Ground-state bootstrap of two planar rotors with dipole-like coupling

The angles φⱼ have period 2π, and nⱼ = −i ∂/∂φⱼ has no cut-off. H = n₁² + n₂² + V, with
  V = −cos 2φ₁ − 0.75 cos(φ₁ + φ₂) − 0.25 cos(φ₁ − φ₂) − cos 2φ₂.
Bound the ground energy E₀ on both sides.

Bounds are rounded outwards (lower ones down, upper ones up). Gaps and growth factors come from the printed numbers, and keep two significant digits.

The ground state is invariant under (φ₁, φ₂) → (−φ₁, −φ₂), (φ₁, φ₂) → (φ₁ + π, φ₂ + π) and (φ₁, φ₂) → (φ₂, φ₁). For an angle θ, write i[H, θ] = 2κm with [θ, m] = i, and V′ = i[m, V]. The stationarity of m sin tθ is the recursion 2κt⟨m cos tθ m⟩ = ⟨V′ sin tθ⟩ − ½κt³⟨cos tθ⟩. For instance, at t = 1:
  θ = 2φ₁: κ = 4, m = 0.5n₁, V′ = sin 2φ₁ + 0.375 sin(φ₁ + φ₂) + 0.125 sin(φ₁ − φ₂)
    ⟨m cos θ m⟩ = (8 − 32⟨cos 2φ₁⟩ + ⟨cos(φ₁ + φ₂)⟩ + 3⟨cos(φ₁ − φ₂)⟩ − 8⟨cos 4φ₁⟩ − 3⟨cos(3φ₁ + φ₂)⟩ − ⟨cos(3φ₁ − φ₂)⟩)/128
  θ = φ₁ + φ₂: κ = 2, m = 0.5n₁ + 0.5n₂, V′ = sin 2φ₁ + 0.75 sin(φ₁ + φ₂) + sin 2φ₂
    ⟨m cos θ m⟩ = (3 − 8⟨cos(φ₁ + φ₂)⟩ + 8⟨cos(φ₁ − φ₂)⟩ − 4⟨cos(3φ₁ + φ₂)⟩ − 3⟨cos(2φ₁ + 2φ₂)⟩ − 4⟨cos(φ₁ + 3φ₂)⟩)/32
  θ = φ₁ − φ₂: κ = 2, m = 0.5n₁ − 0.5n₂, V′ = sin 2φ₁ + 0.25 sin(φ₁ − φ₂) − sin 2φ₂
    ⟨m cos θ m⟩ = (1 + 8⟨cos(φ₁ + φ₂)⟩ − 8⟨cos(φ₁ − φ₂)⟩ − 4⟨cos(3φ₁ − φ₂)⟩ − ⟨cos(2φ₁ − 2φ₂)⟩ − 4⟨cos(φ₁ − 3φ₂)⟩)/32

For a real periodic F, H is the local energy ε = (H exp F)/exp F plus a positive form in the operators ∂ⱼ − ∂ⱼF. Take
  F = 0.17 cos 2φ₁ + 0.33 cos(φ₁ + φ₂) + 0.24 cos(φ₁ − φ₂) + 0.17 cos 2φ₂
  ∂₁F = −0.34 sin 2φ₁ − 0.33 sin(φ₁ + φ₂) − 0.24 sin(φ₁ − φ₂)
  ∂₂F = −0.33 sin(φ₁ + φ₂) + 0.24 sin(φ₁ − φ₂) − 0.34 sin 2φ₂
  ε = −0.2821 − 0.32 cos 2φ₁ − 0.2532 cos(φ₁ + φ₂) + 0.0056 cos(φ₁ − φ₂) − 0.32 cos 2φ₂ + 0.0578 cos 4φ₁ + 0.1122 cos(3φ₁ + φ₂) + 0.0816 cos(3φ₁ − φ₂) + 0.1089 cos(2φ₁ + 2φ₂) + 0.0576 cos(2φ₁ − 2φ₂) + 0.1122 cos(φ₁ + 3φ₂) + 0.0816 cos(φ₁ − 3φ₂) + 0.0578 cos 4φ₂
A sum of squares proves ε ≥ −0.83, so E₀ ≥ −0.83.

At level L, an operator O combines products of up to L of V's exponentials, and of up to L − 1 with one nⱼ. Every state has ⟨O†O⟩ ≥ 0, and the ground state is stationary and has ⟨O†[H, O]⟩ ≥ 0 too. The least and greatest ⟨H⟩ that they allow bound E₀, by exactly checked semidefinite duals. The gap is from the lower bound to the best trial energy, relative to the energy gained from V, −E₀ ≈ 0.523.

L | operators | lower, from ⟨O†O⟩ alone | lower | upper | gap | seconds
1 | 11 | −0.811 | −0.665 | none | 0.27 | 0.1
2 | 43 | −0.5290 | −0.52289 | 0.998 | 5.3×10⁻⁴ | 0.4
3 | 99 | −0.52272 | −0.522610492 | 0.954 | 3.3×10⁻⁸ | 3

Trial states give E₀ ≤ −0.419 (a product state) and E₀ ≤ −0.522610475 (all |nⱼ| ≤ 15). With constraints left out at level 2:

restriction | lower | distance from the best trial energy grows by
no exponential multiplies an nⱼ | −0.543 | ×73
only multiples of one term's angle | −0.5243 | ×6.0
no product of two exponentials | −0.543 | ×73
no new operator uses 2φ₁ or 2φ₂ | −0.563 | ×140
no new operator uses φ₁ + φ₂ | −0.5257 | ×11

The constraints bound other means too. The last two columns are uncertified.

mean of | certified at level 2, with ⟨H⟩ ≤ the trial energy | an optimum of ⟨O†O⟩ ≥ 0 at level 1 | product state
cos(φ₁ − φ₂) | [0.427, 0.445] | 0.46 | 0.51
cos(φ₁ + φ₂) | [0.494, 0.510] | 0.46 | 0.51
cos 2φ₁ | [0.3187, 0.3268] | 0.46 | 0.36
n₁² | [0.296, 0.312] | 0.29 | 0.41
n₁n₂ | [0.0411, 0.0431] | 0 within 10⁻⁴ | 0 within 10⁻⁴

Second-order perturbation theory gives −0.406, which is provably too high.